Delsarte–Yudin bounds for 65 axes on ℝP³ with the Riesz repulsion 1/r⁴

N = 65 undirected axes in ℝ⁴ act as classical particles. Two at an angle θ have the distance r = sin θ. (As unit quaternions they are orientations of a rigid body, and θ is half the rotation angle.) The energy E sums 1/r⁴ over all 2080 pairs, and E₀ is its minimum.

Bounds are rounded outwards (lower ones down, upper ones up). Gaps come from the printed bounds, and shares of the gap are rounded so that they add up.

With t = cos²θ, a pair has f(t) = 1/(1 − t)². The zonal polynomials of ℝP³ are P₁ = (4t − 1)/3, P₂ = (16t² − 12t + 1)/5, P₃ = (64t³ − 80t² + 24t − 1)/7, P₄ = (256t⁴ − 448t³ + 240t² − 40t + 1)/9, P₅ = (1024t⁵ − 2304t⁴ + 1792t³ − 560t² + 60t − 1)/11, P₆ = (4096t⁶ − 11264t⁵ + 11520t⁴ − 5376t³ + 1120t² − 84t + 1)/13, … By the addition theorem, each structure factor S_k = 1 + (2/65) Σ_pairs P_k(t) is a sum of squares. For h = Σ c_k P_k,
E = 2112.5 c₀ − 32.5 h(1) + Σ_pairs (f − h) + 32.5 Σ_(k≥1) c_k S_k,
so E₀ ≥ 2112.5 c₀ − 32.5 h(1) if h ≤ f and c₁, c₂, … ≥ 0.

Where should h touch f? The uniform moments are ⟨t^j⟩ = 1/4, 1/8, 5/64, 7/128, 21/512, 33/1024, … If S₁ to S_m vanished, a particle's 64 partners would have Σ t^j = 65⟨t^j⟩ − 1 = 61/4, 57/8, 261/64, 327/128, 853/512, 1121/1024, … up to j = m. Rule m, the Gauss or Radau quadrature for these sums, puts w partners at each root t of a polynomial. As f's derivatives are nonnegative, its Hermite interpolant there is an h ≤ f. Each has c_k ≥ 0, and proves E₀ ≥ 32.5 Σ w f. The last column is the rule's own 1 + Σ w P_(m+1)(t), which no real configuration can make negative. All entries are calculated from the unrounded t and w.
m | polynomial | t (w) | f(t) | lower bound | S_(m+1)
1 | 256t − 61 | 0.238 (64) | 1.723 | 3584 | −11
2 | t(122t − 57) | 0 (31.36), 0.467 (32.64) | 1.000, 3.523 | 4756 | −6.9
3 | 176t² − 120t + 9 | 0.086 (44.87), 0.596 (19.13) | 1.197, 6.128 | 5553 | −3.9
4 | t(240t² − 208t + 33) | 0 (19.7), 0.209 (30.96), 0.658 (13.35) | 1.000, 1.599, 8.528 | 5947 | −1.2
5 | 1920t³ − 1840t² + 384t − 9 | 0.027 (27.33), 0.261 (24.59), 0.670 (12.08) | 1.056, 1.832, 9.208 | 6016.0 | 3.2
At m = 6, the rule has a root outside (0, 1). Rule 5 has S₇ = 3.2, S₈ = −3.2, S₉ = 2.6, S₁₀ = 0.37, S₁₁ = 1.7.

For an explicit h of degree 5, round the nodes to 0.03, 0.03, 0.26, 0.26, 0.67, 0.67 (doubled where h is tangent). Calculated unrounded and shown to 4 decimals, f's divided differences are
order 0: 1.0628, 1.0628, 1.8262, 1.8262, 9.1827, 9.1827
order 1: 2.1914, 3.3189, 4.9355, 17.9429, 55.6529
order 2: 4.9022, 7.029, 31.7252, 91.9757
order 3: 9.2473, 38.5878, 146.9524
order 4: 45.8445, 169.3197
order 5: 192.93
h = 1.0628 + 2.1914(t − 0.03) + 4.9022(t − 0.03)² + 9.2473(t − 0.03)²(t − 0.26) + 45.8445(t − 0.03)²(t − 0.26)² + 192.93(t − 0.03)²(t − 0.26)²(t − 0.67)
= 0.9942 + 2.4389t − 7.2466t² + 76.8652t³ − 195.3179t⁴ + 192.93t⁵
= 3.9349 + 16.962 P₁ + 22.1179 P₂ + 17.1821 P₃ + 8.3944 P₄ + 2.0725 P₅.
Here f − h = (t − 0.03)²(t − 0.26)²(t − 0.67)² f⁽⁶⁾(ξ)/720 ≥ 0, h(1) = 70.6638 and E₀ ≥ 6015.

Rule 5 violates S₈ ≥ 0. Linear programs go further, with h ≤ f proved in interval arithmetic.
degree | k > 5 held at S_k ≈ 0 | nearest shells t (w) with w ≥ 0.01, uncertified | lower bound | next S_k ≤ −0.002 (k ≤ 20) | seconds
8 | 8 | 0.089 (18.02), 0.288 (19.83), 0.673 (11.79) | 6025.0 | S₉ = −1.2 | 0.09
9 | 8, 9 | 0.153 (17.53), 0.319 (14.16), 0.674 (11.6) | 6029.6 | S₁₂ = −0.47 | 0.1
12 | 8, 9, 12 | 0.158 (17.35), 0.321 (13.73), 0.674 (11.59) | 6029.7 | S₁₅ = −0.12 | 0.1
15 | 8, 9, 12, 15 | 0.159 (17.3), 0.321 (13.7), 0.674 (11.59) | 6029.7 | S₁₈ = −0.10 | 0.1
20 | 8, 9, 12, 15, 18 | 0.159 (17.25), 0.321 (13.69), 0.674 (11.59) | 6029.7 | – | 0.2

The best of 1000 numerical descents has, numerically, 65 inequivalent sites, with t from 0 to 0.742. Its verified energy gives 6029.7 ≤ E₀ ≤ 6076.6. Relative to the upper bound, the gap is 41% at degree 1, 22% at 2, 8.6% at 3, 2.1% at 4, 1.0% at 5, 0.85% at 8, 0.77% at 9, 0.77% at 12, 0.77% at 15 and 0.77% at 20.

Of the remaining gap of 46.9, Σ (f − h) supplies 55.6% (all shares are uncertified, and from unrounded values). Here the trial's pairs are assigned to the relaxed optimum's nearest shell in t:
r | partners, relaxed | partners, trial | share of gap
0.571 | 11.6 | 12.28 | 52.9%
0.824 | 13.7 | 12.92 | 2.5%
0.917 | 17.3 | 15.85 | 0.2%
0.977 | 1.31 | 6.06 | under 0.1%
0.992 | 15.0 | 4.8 | under 0.1%
1.000 | 5.12 | 12.09 | under 0.1%
The S_k supply 44.4%, with 4.6% from those that the next table leaves out. Forbidding P_k at degree 20 adds the last column to the relative gap. A 0 means zero within the solvers' tolerance.
k | c_k | relaxed S_k | trial S_k | share of gap | loss
1 | 17.4 | 0 | 0.00015 | 0.2% | 61%
2 | 22.8 | 0 | 0.0014 | 2.2% | 36%
3 | 18.1 | 0 | 0.0026 | 3.2% | 19%
4 | 9.22 | 0 | 0.0088 | 5.6% | 7.5%
5 | 2.52 | 0 | 0.12 | 21.3% | 0.78%
6 | 0 | 3.6 | 3.7 | 0% | 0
7 | 0 | 1.3 | 0.67 | 0% | 0
8 | 0.278 | 0 | 0.38 | 7.3% | 0.21%

No slack term can exceed the gap, so a ground state has every r ≥ 0.32 (by interval bounds on the last f − h; the trial's least is 0.508) and S₁ ≤ 46.9/(32.5c₁) ≤ 0.083.